Saturation field of competing exchange on the trellis lattice, J = (0.4, −1, 0.5)

Spins 1/2 sit on the infinite trellis lattice (3³.4²). Its 2D cell has two sites (A1, A2), and A1(1,0) is A1 shifted by (1,0) cells. Each cell's five bonds form three symmetry classes:
class 1, J₁ = 0.4: A1–A1(1,0), A2–A2(1,0) (making chains)
class 2, J₂ = −1: A1–A2, A1–A2(1,0) (making chains)
class 3, J₃ = 0.5: A1–A2(0,1) (making dimers)
H = Σ J Sᵢ·Sⱼ − h Σ Sᶻᵢ counts each bond once, with ħ = 1. Bound h*, the least h at which the fully polarized state is a ground state.

Bounds are rounded outwards (lower ones down, upper ones up). Gaps come from the printed bounds.

Let p₁, p₂, p₃ average the singlet projector Π = 1/4 − S·S by class, and n average ν = 1/2 − Sᶻ. A cell's energy exceeds the polarized state's by −0.8 p₁ + 2p₂ − 0.5 p₃ + 2hn. Since 0 ≤ Πᵢⱼ ≤ νᵢ + νⱼ, and the antiferromagnetic couplings sum to 1.3 at A1, h* ≤ 1.3.

Give a magnon, or one flipped spin, the amplitudes u = 1, 1 on A1, A2, changing sign with each step along the second axis. A bond's Π is then (Δu)²/2, and by class Σ(Δu)² is 0, 0 and 4. So h* ≥ (0.5 × 4)/(2 × 2) = 1/2 = 0.5.

This optimized state lies below the polarized one for h under its entry, by interval arithmetic.
state | h* ≥
one magnon, with Bloch phases (103°, −129°) per cell | 0.612
A search for compact bound states of two, three or four magnons found none that beats one magnon.

Spread the coefficients of −0.8 p₁ + 2p₂ − 0.5 p₃ + 2hn over a cluster to make an operator W, perhaps with added terms whose weights cancel over equivalent places. If W ≥ 0, then summing its symmetry copies shows that no state lies below the polarized one, so h* ≤ h. Here are three of 50 clusters tried with tuned weights, each the best trade-off of bound and simplicity in its size range:
I, A1 with its five neighbours: A1, A2(0,1), A2, A2(1,0), A1(1,0), A1(−1,0)
II, A1 with its five neighbours and two further sites: A1, A2(0,1), A2, A2(1,0), A1(1,0), A1(−1,0), A2(1,1), A2(−1,1)
III, a class-3 bond with its eight neighbours: A1, A2(0,1), A1(1,0), A1(−1,0), A2(1,1), A2(−1,1), A2, A1(0,1), A2(1,0), A1(−1,1)
The table has the best h at which a search by Newton's method certified each, to 0.001, with the number of free weights in brackets.
cluster | sites | equal weights | tuned weights | added pair terms | added three-site terms | gap relative to 0.612 | seconds
I | 6 | 1.384 | 0.655 (5) | 0.651 (9) | 0.648 (17) | 5.9% | 1
II | 8 | 1.363 | 0.641 (8) | 0.628 (22) | 0.617 (65) | 0.82% | 2
III | 10 | 0.890 | 0.624 (5) | 0.620 (13) | 0.613 (38) | 0.16% | 3

At h = 0.63, number the sites of III from 1 to 10 and share out these weights evenly:
Π, class 1, total −0.8: −0.58 over 1–3, 1–4, 2–5, 2–6; −0.22 over 7–9, 8–10
Π, class 2, total 2: 1.3 over 1–7, 1–9, 2–8, 2–10; 0.7 over 3–9, 4–7, 5–8, 6–10
Π, class 3, total −0.5: −0.27 over 1–2; −0.23 over 3–5, 4–6
ν, total 1.26: 0.66 over 1, 2; 0.65 over 3, 4, 5, 6; −0.05 over 7, 8, 9, 10
With 1 to 6 flipped spins, W's lowest levels are 0.0017, 0.0014, 0.014, 0.032, 0.082, 0.15, and no other sector of flipped spins goes below the least of them. Interval Cholesky factorization proves W ≥ 0.0014 outside the polarized state, where it vanishes, so h* ≤ 0.63. The table's 0.624 comes from a separate certificate at that h, with the weights tuned to seven decimals.

The best upper bound is the table's entry for III with added three-site terms, whose certificate isn't printed. So 0.612 ≤ h* ≤ 0.613. The two sides are only 0.001 apart.